Proving Temple's hypothesis for ¹Σ⁺ and ³Σ⁺ in NeC¹⁴⁺ at R = 1 bohr

Two electrons move in the continuum around fixed nuclei: Ne and C are a distance R apart, where R = 1. In atomic units Ĥ = h₁ + h₂ + 1/r₁₂, with h = −∇²/2 − 10/r_Ne − 6/r_C. Energies omit the nuclear repulsion, 60/1 = 60. The point group is C∞v, of whose rotations about the z axis only multiples of 45° are used to sort the states. In each of the sectors ¹Σ⁺ (totally symmetric) and ³Σ⁺, the levels are E₀ ≤ E₁ ≤ …, with each multiplet counted once. How much repulsion must a bound on E₁ keep for Temple's inequality to bound E₀?

Bounds are rounded outwards (lower ones and ρ down, upper ones up). Gaps and widths come from the printed numbers, and the gaps are rounded up.

For a normalized ψ of K symmetrized correlated Gaussians, λ = ⟨Ĥ⟩ is an upper bound and r = (Ĥ − λ)ψ is the residual. If λ < ρ ≤ E₁, then (Ĥ − E₀)(Ĥ − ρ) ≥ 0, which gives Temple's E₀ ≥ λ − ‖r‖²/(ρ − λ). Even with half its kinetic energy, h is certified to stay above −119. So with T the electrons' kinetic energy and any s > 0, Ĥ + c ≥ (T + s)/2 for c = 238 + s/2. Dividing the product by Ĥ + c discounts the residual's short wavelengths, and gives the weighted bound E₀ ≥ λ − μ(ρ + c)/(ρ − λ) for a certified μ ≥ 2⟨r|(T + s)⁻¹|r⟩. Both norms are rounded up far enough to cover the rounding of λ.

The states of h below −8.4 are counted by the eigenvalues above 1 of its Birman–Schwinger kernel. Expanding that in 1300 Sturmians, with a bound on the rest, shows that eigenvalue number 19 is at most 0.955, so there are only 18: 8×σ + 4×π + δ. Gaussian orbitals |i⟩ approximate those, and 2×π + 4×σ more, marked °, allow for correlation. Bounds on their residuals prove h ≥ Σ eᵢ|i⟩⟨i| − 8.4(1 − P), where P projects on all 26. These are the main ones used below, with their radius about the centre of charge, their mean inverse distance from each kind of centre (which shows where they sit) and their e:

orbital | √⟨r²⟩ | ⟨1/r_Ne⟩ | ⟨1/r_C⟩ | e
1σ | 0.411 | 10.00 | 1.00 | −56.018
2σ | 0.652 | 1.07 | 5.82 | −28.238
3σ | 0.496 | 2.47 | 1.85 | −19.829
4σ | 0.82 | 2.59 | 0.78 | −17.108
5σ | 1.1 | 0.93 | 1.56 | −11.769
6σ | 0.84 | 1.57 | 1.75 | −10.547
7σ | 1.2 | 1.09 | 1.22 | −9.679
9σ° | 0.90 | 1.42 | 2.53 | −4.824
10σ° | 0.72 | 3.92 | 4.32 | −2.341
12σ° | 0.75 | 7.04 | 3.69 | 1.791

Without repulsion a configuration has its bare energy, the sum of its e. A state with an electron outside P is only known to lie above −56.018 − 8.4 = −64.418, a ceiling on every bound from these orbitals. Bazley's projection restores part of the repulsion: by Cauchy–Schwarz, 1/r₁₂ is at least the operator that is (Q r₁₂ Q)⁻¹ on a set Q of configurations and 0 elsewhere, so that replacement lowers every level. A bound is set either by an eigenvalue of the matrix inside Q or by something left outside. Q starts from the lowest two configurations. Each later step adds the lowest one outside if that holds the bound down, and otherwise the one that gains most at that step. The first few give a certificate: with their bare energies D on a diagonal and a rounded matrix M ≥ Q r₁₂ Q, completing squares in D + M⁻¹ − x leaves as many negative ones as there are eigenvalues below x. That is done with the exact M⁻¹ and shown rounded, without terms under 0.0005, and rounding M and x can leave it a little below the table's row for the same configurations. The conclusions use each table's last row, and not these short certificates. Each table also shows how far below λ the two bounds on E₀ fall with that ρ, rounded up.

¹Σ⁺ has 12·13/2 (σ⊗σ) + 6·7/2 (π⊗π) + 1·2/2 (δ⊗δ) = 100 configurations. With K = 128 (9.4 s), λ = −105.9269183, ‖r‖² = 48.3, s = 50, c = 263 and μ = 4.92×10⁻⁶.

added to Q | its bare energy | ρ set by | ρ | ρ − λ | Temple gap | weighted gap
nothing |  | 1σ 2σ | −84.26 | 21.6669183 | 2.23 | 0.0000406
(1σ)² | −56.018 − 56.018 = −112.036 | 1σ 2σ | −84.26 | 21.6669183 | 2.23 | 0.0000406
1σ 2σ | −56.018 − 28.238 = −84.256 | Q's matrix | −83.25 | 22.6769183 | 2.13 | 0.0000390
1σ 3σ | −56.018 − 19.829 = −75.847 | Q's matrix | −83.23 | 22.6969183 | 2.13 | 0.0000390
1σ 5σ | −56.018 − 11.769 = −67.787 | Q's matrix | −83.22 | 22.7069183 | 2.13 | 0.0000390
1σ 9σ° | −56.018 − 4.824 = −60.842 | Q's matrix | −83.21 | 22.7169183 | 2.13 | 0.0000390
2σ 3σ | −28.238 − 19.829 = −48.067 | Q's matrix | −83.21 | 22.7169183 | 2.13 | 0.0000390
all 100 |  | Q's matrix | −83.20 | 22.7269183 | 2.13 | 0.0000390

Dropping the repulsion already gives ρ > λ. For the first three, with x = −83.224:

rows of M | rows of M⁻¹, to four decimals | diagonal of D + M⁻¹ − x
0.220  −0.010  −0.042 | 4.6175  0.0911  0.3557 | −24.1945
−0.010  0.991  −0.124 | 0.0911  1.0388  0.2299 | 0.0068
−0.042  −0.124  0.577 | 0.3557  0.2299  1.8084 | 9.1854

The quadratic form is about −24.195(v₁ − 0.004v₂ − 0.015v₃)² + 9.191(v₃ + 0.025v₂)² + 0.0013v₂². Outside Q nothing is below 1σ 4σ at −73.126, so E₁ ≥ −83.224.

³Σ⁺ has 12·11/2 (σ⊗σ) + 6·5/2 (π⊗π) = 81 configurations. With K = 128 (13 s), λ = −83.183926, ‖r‖² = 45.7, s = 50, c = 263 and μ = 3.88×10⁻⁵.

added to Q | its bare energy | ρ set by | ρ | ρ − λ | Temple gap | weighted gap
nothing |  | 1σ 3σ | −75.847 | 7.336926 | 6.23 | 0.000990
1σ 2σ | −56.018 − 28.238 = −84.256 | 1σ 3σ | −75.847 | 7.336926 | 6.23 | 0.000990
1σ 3σ | −56.018 − 19.829 = −75.847 | Q's matrix | −74.124 | 9.059926 | 5.05 | 0.000809
1σ 6σ | −56.018 − 10.547 = −66.565 | Q's matrix | −74.056 | 9.127926 | 5.01 | 0.000804
1σ 10σ° | −56.018 − 2.341 = −58.359 | Q's matrix | −74.025 | 9.158926 | 4.99 | 0.000801
1σ 12σ° | −56.018 + 1.791 = −54.227 | Q's matrix | −73.992 | 9.191926 | 4.98 | 0.000798
1σ 7σ | −56.018 − 9.679 = −65.697 | Q's matrix | −73.951 | 9.232926 | 4.95 | 0.000795
all 81 |  | Q's matrix | −73.880 | 9.303926 | 4.92 | 0.000789

Dropping the repulsion already gives ρ > λ. For the first three, with x = −74.062:

rows of M | rows of M⁻¹, to four decimals | diagonal of D + M⁻¹ − x
0.992  −0.120  0.055 | 1.0338  0.2002  −0.0272 | −9.1602
−0.120  0.598  −0.159 | 0.2002  1.7917  0.2980 | 0.0067
0.055  −0.159  0.919 | −0.0272  0.2980  1.1413 | 8.6383

The quadratic form is about −9.160(v₁ − 0.022v₂ + 0.003v₃)² + 8.638(v₃ + 0.034v₂)² + 0.0008v₂². Outside Q nothing is below 1σ 4σ at −73.126, so E₁ ≥ −74.062, against the table's −74.056.

Below, E₀ is enclosed by λ and the smallest gap. Separate Ritz calculations bound E₁ from above. The width of E₀'s enclosure is given relative to the ionization energy (the ion's ground energy, from a separate trial function, less this level's upper bound: −56.008 + 105.926 = 49.918 for ¹Σ⁺, −56.008 + 83.183 = 27.175 for ³Σ⁺).

sector | leading configurations of E₀ → E₁ (uncertified) | E₀ | width | E₁ | E₁ − E₀
¹Σ⁺ | (1σ)² (over 99%) → 1σ 2σ (over 99%) | [−105.9269573, −105.9269183] | 0.000078% | [−83.2, −83.176] | [22.726, 22.751]
³Σ⁺ | 1σ 2σ (over 99%) → 1σ 3σ (99%) | [−83.184715, −83.183926] | 0.0029% | [−73.88, −73.818] | [9.303, 9.367]

The second Ritz value of ψ's Gaussians, −82.404 in ¹Σ⁺ and −73.726 in ³Σ⁺, is above E₁ and would be a false ρ. The lowest triplet is ³Σ⁺, as the same methods give ³Π ≥ −72.294, ³Δ ≥ −65.538 and at least −64.418 in every other sector.